Ising model on the hcp lattice: how to share the energy among clusters

The infinite hcp lattice consists of the integer points (x, y, z) with x − y ≡ 0 mod 3 for even z and x − y ≡ 1 mod 3 for odd z, with metric R² = x² + xy + y² + 2z². Each site has a spin σ = ±1, and H = Σ J σᵢσⱼ − Σ h σᵢ, counting each pair once, with couplings labelled by symmetry class.

class | R² | example | pairs per site
1 | 3 | (0,0,0) to (1,1,0), Δz = 0 | 3
1′ | 3 | (0,0,0) to (1,0,1), Δz = ±1 | 3
2 | 6 | (0,0,0) to (0,2,1) | 3
4 | 9 | (0,0,0) to (2,1,1), Δz = ±1 | 6

Bound the ground-state energy per site, E₀, for (J₁, J₁′, J₂, J₄, h) = (3, 1, 2, 1, 7), (5, 1, 2, 1, 13) and (6, 6, −2, 3, 13).

With spatial averages M = ⟨σ⟩ and C = ⟨σᵢσⱼ⟩, the energy per site is E = 3J₁C₁ + 3J₁′C₁′ + 3J₂C₂ + 6J₄C₄ − hM. If a cluster's energy ε averages to E over its symmetry images, then E₀ ≥ min ε. Equal shares divide each coefficient by the number of such terms in the cluster. Optimized shares, from a linear program, move weight between terms that are congruent under the lattice's symmetries. Consistent marginals also allow differences of congruent products that are not in H, which average to zero too. Every bound is checked exactly on all states. The clusters need not be nested, and a site's letter also stands for its value.

sites | cluster | terms in M, C₁, C₁′, C₂, C₄ | states up to symmetry
6 | a (2,−1,0), b (0,0,0), c (1,1,0), d (1,0,1), e (2,1,1), f (0,2,1) | 6, 6, 5, 2, 2 | 24
8 | a (1,0,−1), b (2,−1,0), c (0,0,0), d (1,1,0), e (0,−1,1), f (1,0,1), g (−1,1,1), k (0,0,2) | 8, 6, 11, 2, 2 | 88
10 | a (2,−1,0), b (0,0,0), c (3,0,0), d (1,1,0), e (−1,2,0), f (2,2,0), g (0,3,0), k (1,0,1), l (2,1,1), m (0,2,1) | 10, 15, 9, 6, 6 | 208
13 | a (1,0,−1), b (2,1,−1), c (0,2,−1), d (2,−1,0), e (0,0,0), f (3,0,0), g (1,1,0), k (−1,2,0), l (2,2,0), m (0,3,0), o (1,0,1), p (2,1,1), r (0,2,1) | 13, 18, 18, 12, 12 | 872

The 6-site cluster can be checked by hand. The table below lists its states up to symmetry, with their sums of the terms in M, C₁, C₁′, C₂, C₄, and their energies.
For (3, 1, 2, 1, 7), equal shares for (M, C₁, C₁′, C₂, C₄) are (−7/6, 3/2, 3/5, 3, 3), which gives ε₁ ≥ −66/5. Adding −(259/480)(a + b + e + f) + (259/240)(c + d) + (121/80)(ab + ef) − (121/160)(ac + bc + de + df) + (21/160)(ad + bd + ce + cf) − (21/40)cd − (1/80)(abd + cef) + (1/160)(acd + bcd + cde + cdf), which averages to 0, gives ε₁′ ≥ −61/10.
For (5, 1, 2, 1, 13), equal shares are (−13/6, 5/2, 3/5, 3, 3), which gives ε₂ ≥ −76/5. Adding −(151/192)(a + b + e + f) + (151/96)(c + d) + (51/32)(ab + ef) − (51/64)(ac + bc + de + df) + (3/320)(ad + bd + ce + cf) − (3/80)cd − (1/32)(abd + cef) + (1/64)(acd + bcd + cde + cdf), which averages to 0, gives ε₂′ ≥ −35/4.
For (6, 6, −2, 3, 13), equal shares are (−13/6, 3, 18/5, −3, 9), which gives ε₃ ≥ −168/5. Adding (23/48)(a + b + e + f) − (23/24)(c + d) − (9/2)(ab + ef) + (9/4)(ac + bc + de + df) + (3/20)(ad + bd + ce + cf) − (3/5)cd − (1/8)(abd + cef) + (1/16)(acd + bcd + cde + cdf), which averages to 0, gives ε₃′ ≥ −24.

abcdef | sums of its terms | 30ε₁ | 20ε₁′ | 30ε₂ | 8ε₂′ | 30ε₃ | 4ε₃′
++++++ | 6, 6, 5, 2, 2 | 510 | 340 | 510 | 136 | 1050 | 140
+++++− | 4, 2, 3, 0, 0 | 4 | −11 | −56 | −15 | 244 | 46
++++−− | 2, 2, 1, −2, −2 | −322 | −122 | −322 | −36 | −202 | −74
+++−++ | 4, 2, −1, 2, 2 | 292 | 222 | 232 | 62 | 172 | −4
+++−+− | 2, 2, −3, 0, 0 | −34 | −69 | −34 | −34 | −274 | −13
+++−−− | 0, 6, −5, −2, −2 | −180 | −120 | 0 | 0 | −360 | −48
++−++− | 2, −2, 1, 0, 0 | −142 | −71 | −262 | −70 | −202 | −39
++−+−− | 0, −2, 3, −2, −2 | −396 | −122 | −456 | −70 | −216 | −96
++−−++ | 2, −2, −3, 2, 2 | 146 | 112 | 26 | 8 | −274 | −96
++−−+− | 0, −2, −1, 0, 0 | −108 | −122 | −168 | −70 | −288 | −48
++−−−− | −2, 2, 1, −2, −2 | −182 | −114 | −62 | −16 | 58 | −22
+−+++− | 2, −2, 1, 2, −2 | −142 | −122 | −262 | −70 | −922 | −96
+−++−+ | 2, −2, 1, −2, 2 | −142 | −122 | −262 | −70 | 518 | 96
+−++−− | 0, −2, −1, 0, 0 | −108 | 7 | −168 | 5 | −288 | −72
+−+−+− | 0, −2, −1, 2, −2 | −108 | −122 | −168 | −70 | −1008 | −96
+−+−−+ | 0, −2, −1, −2, 2 | −108 | −122 | −168 | −70 | 432 | 96
+−+−−− | −2, 2, −3, 0, 0 | 106 | 67 | 226 | 60 | −14 | 13
+−−+−− | −2, −2, 1, 0, 0 | −2 | 67 | −2 | 26 | 58 | −9
+−−−+− | −2, −2, 1, 2, −2 | −2 | −116 | −2 | −52 | −662 | −48
+−−−−+ | −2, −2, 1, −2, 2 | −2 | −116 | −2 | −52 | 778 | 144
+−−−−− | −4, 2, 3, 0, 0 | 284 | 132 | 464 | 98 | 764 | 122
−−++−− | −2, −2, −3, 2, 2 | 286 | 376 | 286 | 176 | −14 | −96
−−+−−− | −4, 2, −1, 2, 2 | 572 | 496 | 752 | 252 | 692 | 52
−−−−−− | −6, 6, 5, 2, 2 | 930 | 620 | 1290 | 344 | 1830 | 244

For (3, 1, 2, 1, 7), take σ = −1 only where z ≡ 1 mod 2 (2-site cell). Its moments (M, C₁, C₁′, C₂, C₄) are (0, 1, −1, −1, −1), so E₀ ≤ −6. The table gives a lowest state of each cluster under equal shares, and its lower bounds. Gaps, in brackets, are relative to the ordering energy (a uniformly random configuration’s energy minus this one’s), 6.

sites | lowest state | equal | optimized | marginals
6 | ++−+−− | −66/5 (120%) | −55/9 (1.9%) | −61/10 (1.7%)
8 | ++−+−+−+ | −701/44 (166%) | −55/9 (1.9%) | −61/10 (1.7%)
10 | +++−+++−−− | −63/5 (110%) | −61/10 (1.7%) | −79/13 (1.3%)
13 | +++−−−+−−−+++ | −137/13 (76%) | −61/10 (1.7%) | −79/13 (1.3%)

So −79/13 ≤ E₀ ≤ −6. On 6 sites equal shares pick ++−+−−, which, averaged over the cluster's symmetries, gives ⟨ac⟩ = −1 but ⟨ab⟩ = 1, although these are congruent. On 6 sites optimized shares still allow ++−+−− (2/9), ++−−+− (2/9), +−+++− (1/3) and +−+−+− (2/9), which give ⟨acd⟩ = 1/9 but ⟨abd⟩ = −1/3.

For (5, 1, 2, 1, 13), take σ = −1 only where x + y + 4z ≡ 0, 2, 5 mod 8 (16-site cell). Its moments are (1/4, −1/3, 1/6, −1/6, 0), so E₀ ≤ −35/4. Gaps, in brackets, are relative to the ordering energy, 35/4. An entry “same” repeats the bound to its left.

sites | lowest state | equal | optimized | marginals
6 | ++−+−− | −76/5 (74%) | −79/9 (0.32%) | −35/4
8 | ++−+−+−+ | −855/44 (122%) | −79/9 (0.32%) | −35/4
10 | +++−+++−−− | −63/5 (44%) | −35/4 | same
13 | ++−+−−+++−++− | −28/3 (6.7%) | −35/4 | same

So E₀ = −35/4.

For (6, 6, −2, 3, 13), take σ = −1 only where x + y ≡ 0 mod 2 (4-site cell, B19 order). Its moments are (0, −1/3, −1/3, 1, −1/3), so E₀ ≤ −24. Gaps, in brackets, are relative to the ordering energy, 24.

sites | lowest state | equal | optimized | marginals
6 | +−+−+− | −168/5 (40%) | −145/6 (0.69%) | −24
8 | ++−−++−− | −384/11 (45%) | −145/6 (0.69%) | −24
10 | ++−−−++−++ | −133/5 (11%) | −24 | same
13 | ++−+−+−+−+++− | −27 (13%) | −24 | same

So E₀ = −24.

The linear programs for the two largest clusters took 0.1 s on 10 sites and 0.3 s on 13 sites.